Quenched free energy of a disordered interface between two walls

An interface has heights 0 to 3, and at each step stays level, with weight x, or moves by one. It then gains the weight u at height 0 or v at height 3. Steps are independently of type A with (u, v) = (6, 4) or B with (u, v) = (3, 2), equally likely, and x = 2 throughout. Bound γ = lim ⟨ln Z⟩/N = −βf per step.

Bounds are rounded outwards (lower ones down, upper ones up), as are the least and greatest ratios below. Gaps come from the printed numbers.

The state is the height. From the old state (row) to the new (column), the transfer matrices are A = [12 1 0 0; 6 2 1 0; 0 1 2 4; 0 0 1 8] and B = [6 1 0 0; 3 2 1 0; 0 1 2 2; 0 0 1 4].

By Jensen, averaging Z itself bounds γ from above: (1/2)A + (1/2)B = [18 2 0 0; 9 4 2 0; 0 2 4 6; 0 0 2 12]/2 has the characteristic polynomial 2λ⁴ − 38λ³ + 219λ² − 384λ + 135 and top eigenvalue 9.6036, so γ ≤ 2.2622. Multiplying each type's matrix by some c > 0 only adds ⟨ln c⟩ to γ, but can improve this annealed bound (Morita). Annealing shifts the types' frequencies to 0.654 and 0.346, and c = (1, 2) counters that. It gives [24 3 0 0; 12 6 3 0; 0 3 6 8; 0 0 3 16]/2, with eigenvalue 12.9305, and subtracting (1/2) ln 2 leaves γ ≤ 2.2131. Such weights on runs of 2, 3 and 4 steps give 2.2126, 2.2126 and 2.2126. From below, ln Z is convex in the entries' logarithms, so each entry may be replaced by its geometric mean: [8.4853 1 0 0; 4.2426 2 1 0; 0 1 2 2.8284; 0 0 1 5.6569] has eigenvalue 9.0968, and γ ≥ 2.2079.

End the product of matrices with the column e = (4, 3, 1, 1), which doesn't change γ. A step M after the k steps W multiplies Z by a weighted mean of the ratios of WMe's components to We's, whatever came earlier. So the mean logarithms of the least and greatest ratio bound γ.
k = 0: Ae = (51, 31, 9, 9): 9 to 51/4; Be = (27, 19, 7, 5): 5 to 7. So (1/2) ln 9 + (1/2) ln 5 ≤ γ ≤ (1/2) ln(51/4) + (1/2) ln 7, or 1.903 ≤ γ ≤ 2.246.
k = 1: AAe = (643, 377, 85, 81): 9 to 643/51; ABe = (343, 207, 53, 47): 47/9 to 343/51; BAe = (337, 224, 67, 45): 9 to 337/27; BBe = (181, 126, 43, 27): 27/5 to 181/27. So (1/2) ln 9 + (1/4) ln(47/9) + (1/4) ln(27/5) ≤ γ ≤ (1/4) ln(643/51) + (1/4) ln(343/51) + (1/4) ln(337/27) + (1/4) ln(181/27), or 1.933 ≤ γ ≤ 2.217.
k = 2: AAAe = (8093, 4697, 871, 733): 733/81 to 12.587; AABe = (4323, 2525, 501, 429): 143/27 to 6.724; ABAe = (4268, 2537, 538, 427): 427/47 to 12.444; ABBe = (2298, 1381, 320, 259): 259/47 to 6.700; BAAe = (4235, 2768, 709, 409): 409/45 to 12.567; BABe = (2265, 1496, 407, 241): 241/45 to 6.722; BBAe = (2246, 1526, 448, 247): 247/27 to 12.409; BBBe = (1212, 838, 266, 151): 151/27 to 6.697. The unrounded ratios give 1.950 ≤ γ ≤ 2.215.
k = 3: AAAAe = (101813, 58823, 9371, 6735): 9.188 to 12.581; AAABe = (54401, 31489, 5243, 3933): 5.365 to 6.722; AABAe = (53753, 31220, 5321, 3954): 9.216 to 12.435; AABBe = (28957, 16870, 3057, 2392): 184/33 to 6.699; ABAAe = (53588, 31655, 5822, 3981): 9.323 to 12.556; ABABe = (28676, 16989, 3274, 2335): 5.468 to 6.719; ABBAe = (28478, 16976, 3410, 2424): 9.359 to 12.393; ABBBe = (15382, 9214, 1974, 1474): 5.691 to 6.694; BAAAe = (53255, 34544, 7905, 3803): 9.298 to 12.575; BAABe = (28463, 18520, 4385, 2217): 5.420 to 6.721; BABAe = (28145, 18416, 4467, 2246): 9.319 to 12.427; BABBe = (15169, 9976, 2539, 1356): 5.626 to 6.698; BBAAe = (28178, 18950, 5004, 2345): 9.493 to 12.546; BBABe = (15086, 10194, 2792, 1371): 5.550 to 6.717; BBBAe = (15002, 10238, 2916, 1436): 9.509 to 12.378; BBBBe = (8110, 5578, 1672, 870): 870/151 to 6.692. The unrounded ratios give 1.974 ≤ γ ≤ 2.214.

Gaps are relative to the plain annealed bound's excess over the last row's midpoint, 0.0514.
k | sequences | γ ≥ | γ ≤ | gap | time
3 | 16 | 1.974 | 2.214 | 467% | <0.01 s
4 | 32 | 2.003 | 2.214 | 411% | <0.01 s
5 | 64 | 2.034 | 2.214 | 350% | <0.01 s
6 | 128 | 2.066 | 2.213 | 286% | <0.01 s
7 | 256 | 2.095 | 2.213 | 230% | <0.01 s
8 | 512 | 2.121 | 2.213 | 179% | <0.01 s
10 | 2,048 | 2.161 | 2.213 | 101% | 0.02 s
12 | 8,192 | 2.185 | 2.213 | 54% | 0.06 s
14 | 32,768 | 2.198 | 2.213 | 29% | 0.2 s
16 | 131,072 | 2.2057 | 2.2126 | 13% | 0.8 s
18 | 524,288 | 2.2091 | 2.2126 | 6.8% | 4 s

The periodic chain AB = [75 14 1 0; 42 11 4 2; 3 4 9 20; 0 1 10 34] grows at 2.2111 per step, within the bounds. Long pure stretches, with eigenvalues 12.5731 and 6.6782, give 2.2152, above γ.